Bounds on ground-state correlations in the spinless t–V model on the chain of linked triangles at n = 1/2

Spinless fermions move on an infinite one-dimensional lattice with sites A, B and C in each cell. Each cell's bonds, with the far end's cell offset in brackets, are of three types:
  α (in triangles): A–B, B–C
  β (in triangles): A–C
  γ (links): C–A(1)
Coordination numbers are 3 for A and C, and 2 for B.

  H = Σ_bonds [−t T_ij + V q_i q_j],

with T_ij = c†_i c_j + h.c. and q_i = n_i − ½. Here t = 1 and V = 2. There are n = 1/2 fermions per site, or 3/2 per cell, and e is the ground-state energy per site. What can be proved about ⟨q(A0) q(B0)⟩ and ⟨T(A0,B0)⟩ and about other local means, in any ground state averaged over the translations and point symmetries of H? Sites are named by position, so B1 is site B of cell 1.

Bounds and proved ranges are rounded outwards (lower ends down, upper ends up), and a tiny safety margin can shift even round values. Percentages and ratios come from the printed numbers.

The state's expectation values (moments) have the given density, and obey four more kinds of constraint. Minimizing and maximizing a mean over all symmetric moments that do so is a semidefinite program, whose dual certifies the range.

Positivity: ⟨O†O⟩ ≥ 0 for every O on one bond, and for all linear combinations of the following. Operators are taken from windows: those of radius 0 to 4, counted in bonds, around the sites C0 A1 hold 2, 6, 8, 12 and 14 sites. The largest supplies c_i. That of radius 3 supplies n_i; c†_i c_j; c_i c_j; q_i c_j; q_i c_l. Here a pair i, j is a bond; l is two bonds from i. Adjoints are included. Positivity is also imposed for all O on the sites A0 B0 C0 A1 B1 C1. These involve 740 moments and give e ≥ −0.90646.

Energy: a ground state lies below every trial state. Uncorrelated sites, filled at random, have energy 0. A Hartree–Fock state in a doubled cell (densities that differ by up to 0.08 on equivalent sites) gives e ≤ −0.87536. Matrix-product states of bond dimension 16, 40 and 100 give e ≤ −0.89594, −0.89605 and −0.89606. So the moments' energy is held below −0.89606.

Stationarity: ⟨[H, O]⟩ = 0 for every number-conserving O. A search among O of low degree gave 22 independent equations with no new moments, raising the bound to −0.90597. An example follows.
O = c†_i c_j − h.c., with i = B1, j = A1, gives after merging equivalent terms
  −2⟨q(A1)⟩ + 2⟨q(B1)⟩ + ⟨T(A1,B1)⟩ − ⟨T(A1,C1)⟩ + ⟨T(C0,B1)⟩ − 2⟨q(C0) T(A1,B1)⟩ = 0.
From the best trial state's unrounded means these terms are about −0.064, −0.128, 0.569, −0.193, −0.081 and −0.103, which cancel to three decimals. Without stationarity, the moments found at the lowest and highest ⟨q(A0) q(B0)⟩ make it 0.03 and −0.04.

Stability: the state is a ground state of H − μN for some chemical potential μ, so ⟨O†[H − μN, O]⟩ ≥ 0. This is imposed for linear combinations of one-site operators from the window of radius 3. Since μ is unknown, they have to conserve N. For Hermitian O it is the sum rule ⟨[O, [H, O]]⟩ ≥ 0:
  O = q(A1) gives ⟨T(A1,B1)⟩ + ⟨T(A1,C1)⟩ + ⟨T(C0,A1)⟩ ≥ 0.

The table has the proved ranges as constraints are added, and then as some are weakened again.
constraints | ⟨q(A0) q(B0)⟩ | ⟨T(A0,B0)⟩ | seconds
single bonds and energy | −0.2500 to 0.1640 | −0.656 to 1.000 | <0.1
positivity and energy | −0.1397 to −0.0870 | 0.485 to 0.636 | 3
+ stationarity | −0.1229 to −0.0991 | 0.523 to 0.599 | 3
+ stability | −0.1229 to −0.0991 | 0.523 to 0.599 | 3
all four, with the mean-field ceiling −0.87536 | −0.1290 to −0.0803 | 0.461 to 0.610 | 3
no energy ceiling | −0.2003 to 0.2500 | −0.001 to 0.644 | 2
no energy ceiling and no stability | −0.2003 to 0.2500 | −0.615 to 0.646 | 2
For ⟨q(A0) q(B0)⟩, stationarity narrows the range by 55%. With no ceiling it is 19 times as wide. For ⟨T(A0,B0)⟩, stationarity narrows the range by 50%. With no ceiling it is 8.5 times as wide, and there stability cuts 49% of the range.

With all constraints, the proved ranges are these, beside uncertified values.
mean | bonds apart | proved range | best trial state | mean field
⟨q(B0)⟩ | 0 | −0.089 to −0.029 | −0.064 | −0.060
⟨q(A0)⟩ | 0 | 0.014 to 0.045 | 0.032 | 0.030
⟨T(A0,B0)⟩ | 1 | 0.523 to 0.599 | 0.569 | 0.582
⟨T(A0,C0)⟩ | 1 | 0.141 to 0.281 | 0.193 | 0.210
⟨T(C0,A1)⟩ | 1 | 0.587 to 0.660 | 0.629 | 0.611
⟨T(B0,A1)⟩ | 2 | −0.113 to −0.038 | −0.081 | −0.095
⟨T(A0,A1)⟩ | 2 | −0.215 to −0.125 | −0.171 | −0.170
⟨q(A0) q(B0)⟩ | 1 | −0.1229 to −0.0991 | −0.1096 | −0.1029
⟨q(A0) q(C0)⟩ | 1 | −0.035 to 0.013 | −0.010 | −0.011
⟨q(C0) q(A1)⟩ | 1 | −0.144 to −0.121 | −0.135 | −0.103
⟨q(B0) q(A1)⟩ | 2 | 0.008 to 0.038 | 0.026 | −0.006
⟨q(A0) q(A1)⟩ | 2 | −0.033 to 0.016 | −0.007 | −0.009

The ranges prove, for instance, ⟨q(A0)⟩ > ⟨q(B0)⟩, ⟨T(A0,B0)⟩ > ⟨T(A0,C0)⟩, ⟨T(C0,A1)⟩ > ⟨T(A0,C0)⟩ and ⟨q(A0) q(C0)⟩ > ⟨q(A0) q(B0)⟩. They exclude the mean-field value of ⟨q(C0) q(A1)⟩ and ⟨q(B0) q(A1)⟩. The energy itself is known to 1.1% of the 0.89606 gained over the uncorrelated sites: −0.90597 ≤ e ≤ −0.89606.